Bottom of the lowest band, from local energies, in a square lattice with plane group p4gm

A particle in the infinite continuum has H = −∇² + V, where

V = 0.4 C₁ − 0.5 C₂ + 0.3 C₃
C₁ = cos 2x + cos 2y
C₂ = sin 2x sin y − sin x sin 2y
C₃ = sin 3x sin 2y − sin 2x sin 3y

Lengths are in units of a/2π and energies of (2πħ/a)²/2m, for a square of side a. Reciprocal vectors G = (h, j) have integer entries, and |G|² = h² + j². Bound the least energy E₀, which is measured from V's mean.

Bounds are rounded outwards (lower ones down, upper ones up). Percentages come from the printed numbers.

Term by term V ≥ −(0.4×2 + 0.5×2 + 0.3×2) = −2.4, and subdividing the cell proves V ≥ v = −1.2. To improve on E₀ ≥ −1.2, write H = (∇ + ∇S)†·(∇ + ∇S) + ε, with S real and periodic. Here ε = V + ∇²S − |∇S|² is the local energy of exp(−S). The first term is nonnegative and annihilates exp(−S), so min ε ≤ E₀ ≤ max ε (Barta).

Build S from C₁, C₂ and C₃. Each symmetrized wave C below has −∇²C = tC, so its coefficient in ∇Cᵢ·∇Cⱼ is that in CᵢCⱼ times (tᵢ + tⱼ − t)/2.

wave | t | size at most
C₁ | 4 | 2
C₂ | 5 | 2
C₃ | 13 | 2
C₄ = cos x cos y | 2 | 1
C₅ = cos 2x cos 2y | 8 | 1
C₆ = cos 3x cos y + cos x cos 3y | 10 | 2
C₇ = cos 4x + cos 4y | 16 | 2
C₈ = sin 4x sin y − sin x sin 4y | 17 | 2
C₉ = cos 3x cos 3y | 18 | 1
C₁₀ = cos 4x cos 2y + cos 2x cos 4y | 20 | 2
C₁₁ = sin 4x sin 3y − sin 3x sin 4y | 25 | 2
C₁₂ = cos 5x cos y + cos x cos 5y | 26 | 2
C₁₃ = sin 5x sin 2y − sin 2x sin 5y | 29 | 2
C₁₄ = cos 4x cos 4y | 32 | 1
C₁₅ = cos 5x cos 3y + cos 3x cos 5y | 34 | 2
C₁₆ = cos 6x + cos 6y | 36 | 2
C₁₇ = cos 5x cos 5y | 50 | 1
C₁₈ = cos 6x cos 4y + cos 4x cos 6y | 52 | 2

C₁² = 1 + 2 C₅ + (1/2) C₇, so |∇C₁|² = 4 − 2 C₇
C₁C₂ = −(1/2) C₂ − (1/2) C₃ + (1/2) C₈, so ∇C₁·∇C₂ = −C₂ + C₃ − 2 C₈
C₁C₃ = −(1/2) C₂ − (1/2) C₁₁ + (1/2) C₁₃, so ∇C₁·∇C₃ = −3 C₂ + 2 C₁₁ − 3 C₁₃
C₂² = 1/2 − (1/2) C₄ − (1/4) C₁ + (1/2) C₆ − (1/4) C₇ − (1/2) C₉ + (1/4) C₁₀, so |∇C₂|² = 5/2 − 2 C₄ − (3/4) C₁ + (3/4) C₇ + 2 C₉ − (5/4) C₁₀
C₂C₃ = (1/2) C₄ − (1/4) C₁ − (1/4) C₆ + (1/4) C₇ + (1/4) C₁₀ − (1/4) C₁₂ − (1/2) C₁₄ + (1/4) C₁₅, so ∇C₂·∇C₃ = 4 C₄ − (7/4) C₁ − C₆ + (1/4) C₇ − (1/4) C₁₀ + C₁₂ + (7/2) C₁₄ − 2 C₁₅
C₃² = 1/2 − (1/2) C₄ − (1/4) C₇ + (1/2) C₁₂ − (1/4) C₁₆ − (1/2) C₁₇ + (1/4) C₁₈, so |∇C₃|² = 13/2 − 6 C₄ − (5/4) C₇ + (5/4) C₁₆ + 6 C₁₇ − (13/4) C₁₈

For S = s₁C₁ + s₂C₂ + s₃C₃, ε has mean −4 s₁² − 2.5 s₂² − 6.5 s₃², and its terms include C₁ times 0.4 − 4 s₁ + 0.75 s₂² + 3.5 s₂s₃, C₂ times −0.5 − 5 s₂ + 2 s₁s₂ + 6 s₁s₃ and C₃ times 0.3 − 13 s₃ − 2 s₁s₂.

The coefficients 0.1, −0.1 and 3/130 would make ∇²S cancel V. Tuned for a term-by-term estimate, S = 0.1 C₁ − 0.1 C₂ + 0.024 C₃ gives
ε = −0.068744 − 0.0009 C₁ − 0.0056 C₂ + 0.008 C₃ + 0.042656 C₄ − 0.0048 C₆ + 0.01442 C₇ − 0.04 C₈ − 0.02 C₉ + 0.0113 C₁₀ − 0.0096 C₁₁ + 0.0048 C₁₂ + 0.0144 C₁₃ + 0.0168 C₁₄ − 0.0096 C₁₅ − 0.00072 C₁₆ − 0.003456 C₁₇ + 0.001872 C₁₈.
The waves add up to at most 0.33494 in size, so E₀ ≥ −0.4037.

Tuned for the true minimum, S = 0.092 C₁ − 0.095 C₂ + 0.025 C₃ gives
ε = −0.060481 + 0.03045625 C₁ − 0.02868 C₂ − 0.00752 C₃ + 0.0408 C₄ − 0.00475 C₆ + 0.012128 C₇ − 0.03496 C₈ − 0.01805 C₉ + 0.01009375 C₁₀ − 0.0092 C₁₁ + 0.00475 C₁₂ + 0.0138 C₁₃ + 0.016625 C₁₄ − 0.0095 C₁₅ − 0.00078125 C₁₆ − 0.00375 C₁₇ + 0.00203125 C₁₈.
Subdivision proves −0.1500 ≤ ε ≤ 0.065 everywhere.

Since min ε is concave in S, it can be maximized numerically, and then proved by subdivision. The listed waves join S in order of their terms' sizes in the last ε above. The shortfall is measured from the upper end of −0.069111 ≤ E₀ ≤ −0.069110, which Ritz's method and a Schur complement give in 452 fully symmetric functions (the ground state is positive, so it has that symmetry).

waves in S | rounded coefficients of C₁, C₂, C₃ | E₀ ≥ | relative shortfall | time
C₁, C₂ and C₃ | 0.091, −0.095, 0.025 | −0.1460 | 111% | 35 ms
+ C₄, C₈ | 0.094, −0.10, 0.024 | −0.1091 | 58% | 48 ms
+ C₇, C₁₀, C₁₃ | 0.097, −0.100, 0.023 | −0.0928 | 34% | 85 ms
+ C₆, C₉, C₁₁, C₁₄, C₁₅ | 0.099, −0.10, 0.024 | −0.0763 | 10% | 0.1 s
+ C₅, C₁₂, C₁₆, C₁₇, C₁₈ | 0.099, −0.10, 0.024 | −0.0728 | 5.3% | 0.3 s
+ 18 more from the previous row's ε | 0.099, −0.10, 0.024 | −0.06928 | 0.25% | 1.3 s

The dual of the first row minimizes the energy over densities subject only to the uncertainty relation ⟨−∇²⟩ ≥ 4 ⟨C₁⟩²/⟨4 − 2 C₇⟩ and those for other mixtures of C₁, C₂ and C₃. These means are uncertified:

mean of | relaxed density | ground state
C₁ | −0.33 | −0.20
C₂ | 0.23 | 0.11
C₃ | −0.103 | −0.015
−∇² | 0.13 | 0.069

Second-order perturbation theory gives −0.4²×1/4 − 0.5²×(1/2)/5 − 0.3²×(1/2)/13 ≈ −0.06846, which is provably too high, by about 0.94% of |E₀|.